Bottom of the lowest band, from local energies, in a body-centred cubic lattice with space group Ia3̄d

A particle in the infinite continuum has H = −∇² + V, where

V = −C₁
C₁ = sin 2x cos y sin z + cyclic

Lengths are in units of a/2π and energies of (2πħ/a)²/2m, for a cube of side a. Reciprocal vectors G = (h, j, l) have integer entries with h + j + l even, and |G|² = h² + j² + l². Bound the least energy E₀, which is measured from V's mean. “+ cyclic” adds the two images, under x → y → z → x, of all the terms before it in its sum.

Bounds are rounded outwards (lower ones down, upper ones up). Percentages come from the printed numbers.

Term by term V ≥ −(1×3) = −3, and subdividing the cell proves V ≥ v = −1.51. To improve on E₀ ≥ −1.51, write H = (∇ + ∇S)†·(∇ + ∇S) + ε, with S real and periodic. Here ε = V + ∇²S − |∇S|² is the local energy of exp(−S). The first term is nonnegative and annihilates exp(−S), so min ε ≤ E₀ ≤ max ε (Barta).

Build S from C₁. Each symmetrized wave C below has −∇²C = tC, so its coefficient in ∇Cᵢ·∇Cⱼ is that in CᵢCⱼ times (tᵢ + tⱼ − t)/2.

wave | t | size at most
C₁ | 6 | 3
C₂ = cos(2x + 2y) + cos(2x − 2y) + cyclic | 8 | 6
C₃ = sin 3x sin 2y cos z − cos 3x sin y sin 2z + cyclic | 14 | 6
C₄ = cos 4x + cos 4y + cos 4z | 16 | 3
C₅ = cos 4x cos 2y − cos 4x cos 2z + cyclic | 20 | 6
C₆ = cos 3x sin 3y sin 2z + cyclic | 22 | 3
C₇ = cos 4x cos 2y cos 2z + cyclic | 24 | 3

C₁² = 3/8 + (1/4) C₁ − (1/16) C₂ + (1/4) C₃ − (1/8) C₄ − (1/8) C₅ − (1/4) C₆ + (1/8) C₇, so |∇C₁|² = 9/4 + (3/4) C₁ − (1/8) C₂ − (1/4) C₃ + (1/4) C₄ + (1/2) C₅ + (5/4) C₆ − (3/4) C₇

For S = s₁C₁, ε has mean −2.25 s₁², and its terms include C₁ times −1 − 6 s₁ − 0.75 s₁².

The coefficient −1/6 would make ∇²S cancel V. Tuned for a term-by-term estimate, S = −0.17 C₁ gives
ε = −0.065025 − 0.001675 C₁ + 0.0036125 C₂ + 0.007225 C₃ − 0.007225 C₄ − 0.01445 C₅ − 0.036125 C₆ + 0.021675 C₇.
The waves add up to at most 0.35183 in size, so E₀ ≥ −0.4169.

At (0, 0, π/2), ε ≈ −0.1156, and subdivision proves −0.1324 ≤ ε ≤ 0.031 everywhere.

Since min ε is concave in S, it can be maximized numerically, and then proved by subdivision. The listed waves join S in order of their terms' sizes in the last ε above. The shortfall is measured from the upper end of −0.064754 ≤ E₀ ≤ −0.064753, which Ritz's method and a Schur complement give in 687 fully symmetric functions (the ground state is positive, so it has that symmetry).

waves in S | rounded coefficient of C₁ | E₀ ≥ | relative shortfall | time
C₁ | −0.17 | −0.1305 | 102% | 1.2 s
+ C₅, C₆ | −0.17 | −0.1115 | 72% | 5.5 s
+ C₂, C₃, C₄, C₇ | −0.17 | −0.0686 | 5.9% | 0.7 s
+ 7 more from the previous row's ε | −0.17 | −0.0668 | 3.2% | 1.4 s

Second-order perturbation theory gives −1²×(3/8)/6 ≈ −0.06250, which is provably too high, by about 3.5% of |E₀|.

Scale V by λ, and compare the first row's bound and relative shortfall with those of the Schur complement on the 2 functions of least t, which lowers λV among the rest to a floor proved afresh for each λ. Barta's bounds use the unrounded coefficients.

λ | E₀ at most | floor of λV | rounded coefficient in S | Barta | Schur
0.25 | −0.003945718 | −0.376 | −0.042 | −0.00802 (103%) | −0.003945744 (0.00066%)
1 | −0.064753 | −1.51 | −0.17 | −0.1305 (102%) | −0.064782 (0.045%)
4 | −1.055 | −6.01 | −0.53 | −1.70 (61%) | −1.095 (3.8%)
16 | −11.1 | −24.1 | −1.3 | −13.1 (18%) | −17.6 (59%)

Barta's bound is the higher only at λ = 16.